Six-state clock model on the body-centred tetragonal lattice, with J₁, J₂, J₃ and J₄

The infinite body-centred tetragonal lattice consists of the integer points (x, y, z) with all three coordinates even or all odd, with metric R² = x² + y² + 3z². Each site has an angle φ that is a multiple of 60°, and H = Σ 2J cos(φᵢ − φⱼ), counting each pair once, with couplings labelled by symmetry class.

class | R² | example | pairs per site
1 | 4 | (0,0,0) to (2,0,0) | 2
2 | 5 | (0,0,0) to (1,1,1) | 4
3 | 8 | (0,0,0) to (2,2,0) | 2
4 | 12 | (0,0,0) to (0,0,2) | 1

Bound the ground-state energy per site, E₀, for (J₁, J₂, J₃, J₄) = (3, −1, 1, 1), (3, 1, 1, −1), (3, 1, 2, 2) and (5, −3, 2, −1).

With spatial averages C = ⟨2cos(φᵢ − φⱼ)⟩, the energy per site is E = 2J₁C₁ + 4J₂C₂ + 2J₃C₃ + J₄C₄. An inequality that holds in every state of a small cluster can be averaged over all the cluster's symmetry images. That makes it a linear constraint on these moments in any configuration, periodic or not. Below, a, b, c, … are the values on a cluster's sites, in order, and brackets give the classes of their pairs. Each step adds a constraint that the last optimum violates, and minimizes E again. The steps were picked from a wider search, with the final certificate known.

For (3, −1, 1, 1), E = 6C₁ − 4C₂ + 2C₃ + C₄. Term by term, E ≥ −26 at the moments (C₁, C₂, C₃, C₄) = (−2, 2, −2, −2).
On the triangle a (0,0,0), b (2,0,0), c (1,1,1) [ab in class 1; ac, bc in 2], with [ab] for 2cos(a − b), 2[ab] − [ac] − [bc] ≥ −4 in all 6³ states, so L₁ = 2 + C₁ − C₂ ≥ 0. It was −2 at the last optimum; now linear programming gives E ≥ −18 at (−2, 0, −2, −2).
On the right triangle a (0,0,0), b (2,0,0), c (0,2,0) [ab, ac in 1; bc in 3], [ab] + [ac] + 2[bc] ≥ −4 in all 6³ states, so L₂ = 2 + C₁ + C₃ ≥ 0. It was −2; now E ≥ −14 at (−2, 0, 0, −2).
On the sites of L₂, 3[ab] + 3[ac] + 2[bc] ≥ −8 in all 6³ states, so L₃ = 4 + 3C₁ + C₃ ≥ 0. It was −2, but (−1, 1, −1, −2) still reaches −14.
On (0,0,0), (1,1,1), (0,0,2) [ab, bc in 2; ac in 4], −3[ab] + 2[ac] − 3[bc] ≥ −8 in all 6³ states, so L₄ = 4 − 3C₂ + C₄ ≥ 0. It was −1; now E ≥ −13 at (−1, 1, −1, −1).
On the square a (0,0,0), b (2,0,0), c (0,2,0), d (2,2,0) [ab, ac, bd, cd in 1; ad, bc in 3], [ab] + [ac] + [ad] + [bc] + [bd] + [cd] ≥ −4 in all 6⁴ states, so L₅ = 2 + 2C₁ + C₃ ≥ 0. It was −1; now E ≥ −34/3 at (−4/3, 2/3, 2/3, −2).
On the tetrahedron a (0,0,0), b (2,0,0), c (1,−1,1), d (1,1,1) [ab, cd in 1; ac, ad, bc, bd in 2], [ab] − [ac] − [ad] − [bc] − [bd] + [cd] ≥ −4 in all 6⁴ states, so L₆ = 2 + C₁ − 2C₂ ≥ 0. It was −2/3; now E ≥ −10 at (−2, 0, 2, −2).
The certificate is E + 10 = 2L₅ + 2L₆ + (2 + C₄), in which no term is negative. From above, a search of periodic cells suggests φ = 300° where x + y + z ≡ 0 mod 4; φ = 180° for 1; φ = 120° for 2; otherwise φ = 0° (4-site cell). Per cell 2cos(φᵢ − φⱼ) sums to −16 over 8, 0 over 16, 16 over 8 and −8 over 4 pairs, which matches the optimum, so E₀ = −10.
Relative to the ordering energy (a uniformly random configuration’s energy minus this one’s), 10, the gap went 160%, 80%, 40%, 40%, 30%, 13%, 0, and dropping one constraint reopens it to 20% (L₅) or 13% (L₆). For general couplings the multipliers are 2J₃ on L₅, −2J₂ on L₆, 2J₁ + 2J₂ − 4J₃ on (2 + C₁) and J₄ on (2 + C₄). Varying J₃ alone, the proof holds for 0 ≤ J₃ ≤ 1.

For (3, 1, 1, −1), E = 6C₁ + 4C₂ + 2C₃ − C₄. With L₁ to L₆, E ≥ −18 at (−2, −2, 2, 2).
On the sites of L₁, 2[ab] + 3[ac] + 3[bc] ≥ −8 in all 6³ states, so L₇ = 4 + C₁ + 3C₂ ≥ 0. It was −4; now E ≥ −38/3 at (−2, −2/3, 2, 2).
On the sites of L₆, [ab] + [ac] + [ad] + [bc] + [bd] + [cd] ≥ −4 in all 6⁴ states, so L₈ = 2 + C₁ + 2C₂ ≥ 0. It was −4/3; now E ≥ −10 at (−2, 0, 2, 2).
The certificate is E + 10 = 2L₅ + 2L₈ + (2 − C₄). Take φ = 180° where x − y ≡ 0 mod 4; otherwise φ = 0° (2-site cell). Per cell 2cos(φᵢ − φⱼ) sums to −8 over 4, 0 over 8, 8 over 4 and 4 over 2 pairs, which matches the optimum, so E₀ = −10.
Relative to the ordering energy, 10, the gap went 80%, 27%, 0, and dropping one constraint reopens it to 20% (L₅) or 27% (L₈). For general couplings the multipliers are 2J₃ on L₅, 2J₂ on L₈, 2J₁ − 2J₂ − 4J₃ on (2 + C₁) and −J₄ on (2 − C₄). Varying J₃ alone, the proof holds for 0 ≤ J₃ ≤ 1.

For (3, 1, 2, 2), E = 6C₁ + 4C₂ + 4C₃ + 2C₄. With L₁ to L₈, E ≥ −16 at (0, −1, −2, −2).
On the sites of L₄, [ab] + 2[ac] + [bc] ≥ −4 in all 6³ states, so L₉ = 2 + C₂ + C₄ ≥ 0. It was −1; now E ≥ −14 at (0, −1, −2, −1).
On the rhombus a (0,0,0), b (−1,−1,1), c (1,1,1), d (0,0,2) [ab, ac, bd, cd in 2; bc in 3; ad in 4], 3[ab] + 3[ac] + 4[ad] + 2[bc] + 3[bd] + 3[cd] ≥ −12 in all 6⁴ states, so L₁₀ = 6 + 6C₂ + C₃ + 2C₄ ≥ 0. It was −4; now E ≥ −12 at (0, 0, −2, −2).
The certificate is E + 12 = 3L₅ + (2/3)L₁₀ + (1/3)(2 + C₃) + (2/3)(2 + C₄). Take φ = 180° where x − z ≡ 0 mod 4; otherwise φ = 0° (2-site cell). Per cell 2cos(φᵢ − φⱼ) sums to 0 over 4, 0 over 8, −8 over 4 and −4 over 2 pairs, which matches the optimum, so E₀ = −12.
Relative to the ordering energy, 12, the gap went 33%, 17%, 0, and dropping one constraint reopens it to 21% (L₅) or 17% (L₁₀). As C₂ = (1/6)L₁₀ − (1/6)(2 + C₃) − (1/3)(2 + C₄), any configuration within ε of E₀ has −(1/2)ε ≤ C₂ ≤ (1/4)ε.

For (5, −3, 2, −1), E = 10C₁ − 12C₂ + 4C₃ − C₄. With L₁ to L₁₀, E ≥ −22 at (0, 1, −2, 2).
On (0,0,0), (2,2,0), (1,1,1) [ac, bc in 2; ab in 3], 2[ab] − 3[ac] − 3[bc] ≥ −8 in all 6³ states, so L₁₁ = 4 − 3C₂ + C₃ ≥ 0. It was −1; now E ≥ −146/7 at (−2/7, 6/7, −10/7, 2).
On a (0,0,0), b (2,0,0), c (0,2,0), d (2,2,0), e (1,1,1), add these lines, whose means follow the arrows:
  2([ab] + [ac] + [bd] + [cd]) → 8C₁
  −([ae] + [be] + [ce] + [de]) → −4C₂
  2([ad] + [bc]) → 4C₃
Over 6⁵ states the least sum is −8, so L₁₂ = 2 + 2C₁ − C₂ + C₃ ≥ 0. It was −6/7; now E ≥ −18 at (0, 1, −1, 2).
On the sites of L₁₂, add:
  2([ab] + [ac] + [bd] + [cd]) → 8C₁
  −3([ae] + [be] + [ce] + [de]) → −12C₂
  2([ad] + [bc]) → 4C₃
Over 6⁵ states the least sum is −12, so L₁₃ = 3 + 2C₁ − 3C₂ + C₃ ≥ 0. It was −1; now E ≥ −16 at (−1, 1/2, 1/2, 2).
The certificate is E + 16 = 2L₆ + 2L₁₂ + 2L₁₃ + (2 − C₄). Take φ = 240° where x − y ≡ 0 mod 3; φ = 120° for 2; otherwise φ = 0° (3-site cell). Per cell 2cos(φᵢ − φⱼ) sums to −6 over 6, 6 over 12, 3 over 6 and 6 over 3 pairs, which matches the optimum, so E₀ = −16.
Relative to the ordering energy, 16, the gap went 38%, 30%, 13%, 0, and dropping one constraint reopens it to 6.3% (L₆), 4.2% (L₁₂) or 13% (L₁₃). The simpler choice of φ = 180° where x − y ≡ 0 mod 4; otherwise φ = 0° (2-site cell) has moments (−2, 0, 2, 2), so the certificate's nonzero term is L₁₃ = 1, and it lies 2·1 = 2 above the lower bound.

The searches whose results were kept took 0.3 s.